Borromean windows of AABC and its parts, in soft-core wells

Particles move in the three-dimensional continuum at zero total momentum, with H = Σkᵢpᵢ² + gΣxᵢⱼ v(rᵢⱼ), p = −i∇ and v(r) = 1.5 exp(−(r/0.7)²) − exp(−r²). Here k = ħ²/2m is 1 for A, 1 for B and 1 for C, and x is 1 for AA, 1 for AB, 1 for AC and 0 for BC. Like particles are bosons. For AAB, AAC, ABC and AABC, numbered as written, bound the critical g above which H has negative spectrum. Which can be bound while none of their parts is?

Bounds are rounded outwards (lower ones down, upper ones up), which can only narrow a proved window. The table's ratios come from the printed bounds, and are also rounded outwards.

Counting nodes at zero energy shows that p² + gv first binds at g₀ ∈ [7.2314, 7.2315]. So a pair binds at g₀(kᵢ + kⱼ)/x, which is in [14.462, 14.463] for AA, [14.462, 14.463] for AB and [14.462, 14.463] for AC.
If the kinetic energy T is at least Σaᵢⱼpᵢⱼ², with each pᵢⱼ conjugate to rᵢⱼ, then H ≥ 0 for g ≤ g₀ min(a/x). The naive shares (kᵢ + kⱼ)/(number of bodies − 1) drop each pair's overall motion, and Hall and Post's (kᵢ + kⱼ)(mᵢ + mⱼ)/Σm do not. Better still, take a simplex with squared edges Dᵢⱼ, put (Dⱼₗ − Dᵢₗ)/2Dᵢⱼ of each spectator's pₗ into pᵢⱼ, match T whenever pᵢ = −pⱼ and the rest vanish, and tune D until a is nearly proportional to x. Shares and their equations are exact rationals, used unrounded, and decimals of a/x are rounded down. In the other direction, a trial state has negative energy above g = ⟨T⟩/⟨−Σxv⟩.

AAB. For AA and AB, the naive a/x = (1, 1) gives 7.231, and Hall and Post's (4/3, 4/3) gives 9.641. Edges D₁₂ = 1 and D₁₃ = 1 give p₁₂ = (p₁ − p₂)/2 and p₁₃ = (p₁ − p₃)/2. Matching needs
a₁₂ + (1/2) a₁₃ = 2
(1/4) a₁₂ + (5/4) a₁₃ = 2
so T = (4/3) p₁₂² + (4/3) (p₁₃² + p₂₃²). Now a/x ≥ (4/3, 4/3), and nothing binds up to 9.641.

AAC. For AA and AC, the naive a/x = (1, 1) gives 7.231, and Hall and Post's (4/3, 4/3) gives 9.641. Edges D₁₂ = 1 and D₁₃ = 1 give p₁₂ = (p₁ − p₂)/2 and p₁₃ = (p₁ − p₃)/2. Matching needs
a₁₂ + (1/2) a₁₃ = 2
(1/4) a₁₂ + (5/4) a₁₃ = 2
so T = (4/3) p₁₂² + (4/3) (p₁₃² + p₂₃²). Now a/x ≥ (4/3, 4/3), and nothing binds up to 9.641.

ABC. For AB and AC, the naive a/x = (1, 1) gives 7.231, and Hall and Post's (4/3, 4/3) gives 9.641. Edges D₁₂ = 26, D₁₃ = 26 and D₂₃ = 38 give p₁₂ = (p₁ − p₂)/2 + (3/13)p₃, p₁₃ = (p₁ − p₃)/2 + (3/13)p₂ and p₂₃ = (p₂ − p₃)/2. Matching needs
a₁₂ + (49/676) a₁₃ + (1/4) a₂₃ = 2
(49/676) a₁₂ + a₁₃ + (1/4) a₂₃ = 2
(361/676) a₁₂ + (361/676) a₁₃ + a₂₃ = 2
so T = (676/363) p₁₂² + (676/363) p₁₃² + (4/363) p₂₃². Now a/x ≥ (1.862, 1.862), and nothing binds up to 13.464.

AABC. For AA, AB and AC, the naive a/x = (2/3, 2/3, 2/3) gives 4.820, and Hall and Post's (1, 1, 1) gives 7.231. Edges D₁₂ = 63, D₁₃ = 75, D₁₄ = 75 and D₃₄ = 98 give p₁₂ = (p₁ − p₂)/2, p₁₃ = (p₁ − p₃)/2 + (2/25)p₂ + (23/150)p₄, p₁₄ = (p₁ − p₄)/2 + (2/25)p₂ + (23/150)p₃ and p₃₄ = (p₃ − p₄)/2. Matching needs
a₁₂ + 0.3528 a₁₃ + 0.3528 a₁₄ = 2
(1/4) a₁₂ + 1.3364 a₁₃ + 0.1256 a₁₄ + (1/4) a₃₄ ≈ 2
(1/4) a₁₂ + 0.1256 a₁₃ + 1.3364 a₁₄ + (1/4) a₃₄ ≈ 2
0.8537 a₁₃ + 0.8537 a₁₄ + a₃₄ ≈ 2
so T ≈ 1.178 p₁₂² + 1.165 (p₁₃² + p₂₃²) + 1.165 (p₁₄² + p₂₄²) + 0.01170 p₃₄². Now a/x ≥ (1.178, 1.164, 1.164), and nothing binds up to 8.417.

Sums of correlated Gaussians (their number and time in brackets) give upper bounds. The last column is the critical g relative to the g at which one of the cluster's pairs first binds, so it is at most 1.
cluster | critical g ≥ | ≤, small basis | ≤, large basis | ratio
AAB | 9.641 | 11.725 (8, 0.09 s) | 11.519 (32, 0.6 s) | [0.666, 0.797]
AAC | 9.641 | 11.725 (8, 0.1 s) | 11.519 (32, 0.8 s) | [0.666, 0.797]
ABC | 13.464 | 14.959 (8, 0.1 s) | 14.397 (32, 0.7 s) | [0.930, 0.996]
AABC | 8.417 | 10.683 (10, 0.3 s) | 10.489 (48, 5.8 s) | [0.581, 0.726]
AAB is bound with no bound part for 11.519 < g ≤ 14.462. AAC is bound with no bound part for 11.519 < g ≤ 14.462. ABC is bound with no bound part for 14.397 < g ≤ 14.462. AABC has negative spectrum before any pair does, but AAB is only excluded up to 9.641, so which of them binds first is undecided.